Bounds on the spin states of a linear bridge between two t₂g³ ions

The cluster has eight orbitals and 10 electrons, with model parameters in eV:
- ion A: orbitals xz, yz and xy at ε = −9.8, with xz and yz raised by 1; U = 5, J = 0.8
- ligand L: orbitals x and y at ε = −6; U = 4, J = 1.2
- ion B: orbitals xz, yz and xy at ε = −9.8, with xy raised by 1; U = 5, J = 0.8
Each atom has Σ εᵢnᵢ + U Σ nᵢ↑nᵢ↓, plus Kanamori's (U − 5J/2)nᵢnⱼ − 2J Sᵢ·Sⱼ + J(c†ᵢ↑c†ᵢ↓cⱼ↓cⱼ↑ + h.c.) for each pair of its orbitals. The hopping −t Σσ (c†ᵢσ cⱼσ + h.c.) has t = 0.9 for A(xz)–L(x), A(yz)–L(y), B(xz)–L(x) and B(yz)–L(y).

E(S) is this finite model's lowest energy with total spin S, measured from −52.2 eV, the rounded minimum without hopping. Which spin is lowest, and how much of the Hilbert space does a proof need?

Bounds are rounded outwards (lower ones down, upper ones up, after a tiny safety margin that can shift even round values). Unless stated otherwise, differences and percentages come from the printed numbers, and those marked ≤ are rounded up.

Write n(s) for an atom with n electrons and spin s. The atomic multiplets used below are
- A: 2(1) at −16; 3(3/2) at −19.6; 3(1/2) at −17.2 and −15.6; 4(1) at −16.6; 5(1/2) at −11
- L: 2(1) at −11.6; 2(0) at −9.2 and −6.8; 3(1/2) at −12; 4(0) at −12
- B: 2(1) at −16; 3(3/2) at −20.6; 3(1/2) at −18.2 and −16.6; 4(1) at −18.6; 5(1/2) at −14

Sort the states of spin S into classes by the multiplet on each atom. If a state's parts have lengths xₖ, then ⟨H⟩ ≥ Σ fₖxₖ² − 2Σ τₖₗxₖxₗ, where fₖ is class k's atomic energy and τₖₗ, for l < k, is the norm of the hopping between two classes. So this comparison matrix's lowest eigenvalue bounds E(S) from below. H also conserves the parity of the electron count in each of {A(xz), L(x), B(xz)}, {A(yz), L(y), B(yz)}, A(xy) and B(xy), so each parity sector can have its own matrix, and E(S) is at least the least of their bounds. Numerically a lowest state lies in (even, even, odd, odd) for S = 0 and 3. There the matrix has 49 classes for S = 0 and six classes for S = 3, of which the table lists the main ones.

class | A L B | f | τ to earlier rows, S = 0 | τ to earlier rows, S = 3 | x² at the bound, S = 0 | true weight
1 | 3(3/2) 4(0) 3(3/2) | 0 | – | – | 0.651 | 0.672
2 | 3(3/2) 3(1/2) 4(1) | 2 | 1.27 to 1 | 1.27 to 1 | 0.195 | 0.193
3 | 4(1) 3(1/2) 3(3/2) | 3 | 1.27 to 1 | 1.27 to 1 | 0.101 | 0.099
4 | 3(1/2) 3(1/2) 4(1) | 4.4 | – | no such state | 0.005 | 0.001
5 | 4(1) 2(1) 4(1) | 5.4 | 0.520 to 2, 0.520 to 3, 0.972 to 4 | 0.900 to 2, 0.900 to 3 | 0.008 | 0.005
6 | 4(1) 3(1/2) 3(1/2) | 5.4 | 0.972 to 5 | no such state | 0.002 | 0.0006
7 | 2(1) 4(0) 4(1) | 5.6 | 1.04 to 2, 0.972 to 4 | no such state | 0.007 | 0.006
8 | 3(1/2) 3(1/2) 4(1) | 6 | 0.636 to 5, 0.636 to 7 | no such state | 0.001 | 0.0004
9 | 3(3/2) 2(1) 5(1/2) | 7 | 1.27 to 2 | 1.27 to 2 | 0.006 | 0.006
10 | 4(1) 3(1/2) 3(1/2) | 7 | 0.636 to 5 | no such state | 0.0007 | 0.0002
11 | 4(1) 4(0) 2(1) | 7.6 | 1.04 to 3, 0.972 to 6, 0.636 to 10 | no such state | 0.002 | 0.002
12 | 4(1) 2(0) 4(1) | 7.8 | 1.04 to 2, 1.04 to 3, 0.900 to 4, 0.900 to 6, 0.636 to 8, 0.636 to 10 | no such state | 0.012 | 0.009
13 | 5(1/2) 2(1) 3(3/2) | 9 | 1.27 to 3 | 1.27 to 3 | 0.002 | 0.002
14 | 4(1) 2(0) 4(1) | 10.2 | 0.735 to 2, 0.735 to 3, 0.687 to 4, 0.687 to 6, 0.450 to 8, 0.450 to 10 | no such state | 0.004 | 0.003
the rest | … | … | … | … | 0.003 | 0.001

With their entries unrounded, the whole matrices' lowest eigenvalues are at least −1.1982 and −1.0622. Next, keep all states below a cut in f. Alone they give an upper bound. Keeping their coupling to the rest, whose own block is replaced by floors from its comparison matrix, gives a lower bound. For S = 0 the cuts keep 1, 7, 141, 493 and 925 of 1176 states. The last row is a verified diagonalization, and the others took 25 s in all.

method | E(0) | E(1) | E(2) | E(3)
classes by charge alone | ≥ −2.427 | ≥ −2.428 | ≥ −2.086 | ≥ −1.193
classes by multiplet | ≥ −1.199 | ≥ −1.756 | ≥ −1.639 | ≥ −1.063
classes by multiplet and parity | ≥ −1.199 | ≥ −1.581 | ≥ −1.481 | ≥ −1.063
cut at 1 eV | [−1.199, 0.001] | [−1.581, 0.001] | [−1.481, 0.001] | [−1.063, 0.001]
cut at 3 eV | [−1.199, −0.618] | [−1.581, −0.618] | [−1.447, −0.618] | [−1.063, −0.618]
cut at 6 eV | [−1.199, −1.004] | [−1.348, −1.005] | [−1.181, −1.009] | [−1.063, −1.015]
cut at 10 eV | [−1.182, −1.131] | [−1.168, −1.120] | [−1.118, −1.097] | [−1.063, −1.062]
cut at 16 eV | [−1.173, −1.168] | [−1.155, −1.151] | [−1.118, −1.115] | [−1.063, −1.062]
all states | [−1.1721, −1.1720] | [−1.1541, −1.1540] | [−1.1176, −1.1175] | [−1.0622, −1.0621]

For S = 0 the multiplet bound in the sector shown misses the last row's upper end by 0.0262 eV, or 2.2% of |E(0)|, which measures the gain from hopping. Making the true state's couplings between classes all negative accounts for 16% of the unrounded slack; that part is interference around loops of classes. The ground state is a singlet, and the triplet is 17.9 to 18.1 meV higher. Given its upper bound, the rows down to the cut at 10 eV already exclude the other spins shown. Comparing the bounds by multiplet and parity with each other would wrongly favour S = 1. Successive intervals from S = 0 are in the ratio 1 : 2.03 : 3.08, where a Heisenberg coupling gives 1 : 2 : 3 and pure double exchange gives equal ones.

With every hopping scaled, the bound by multiplet and parity and a numerical eigenvector give these brackets.

factor | E(0) | E(1) | E(2) | E(3) | width/|E(0)|
0.25 | [−0.08331, −0.08329] | [−0.0852, −0.0831] | [−0.0852, −0.0829] | [−0.08254, −0.08253] | ≤0.03%
0.5 | [−0.32262, −0.32206] | [−0.351, −0.320] | [−0.350, −0.316] | [−0.31170, −0.31169] | 0.17%
1.5 | [−2.627, −2.400] | [−4.096, −2.340] | [−3.292, −2.215] | [−2.02584, −2.02583] | 9.5%
2 | [−4.740, −3.926] | [−7.403, −3.808] | [−5.455, −3.518] | [−3.09705, −3.09704] | 21%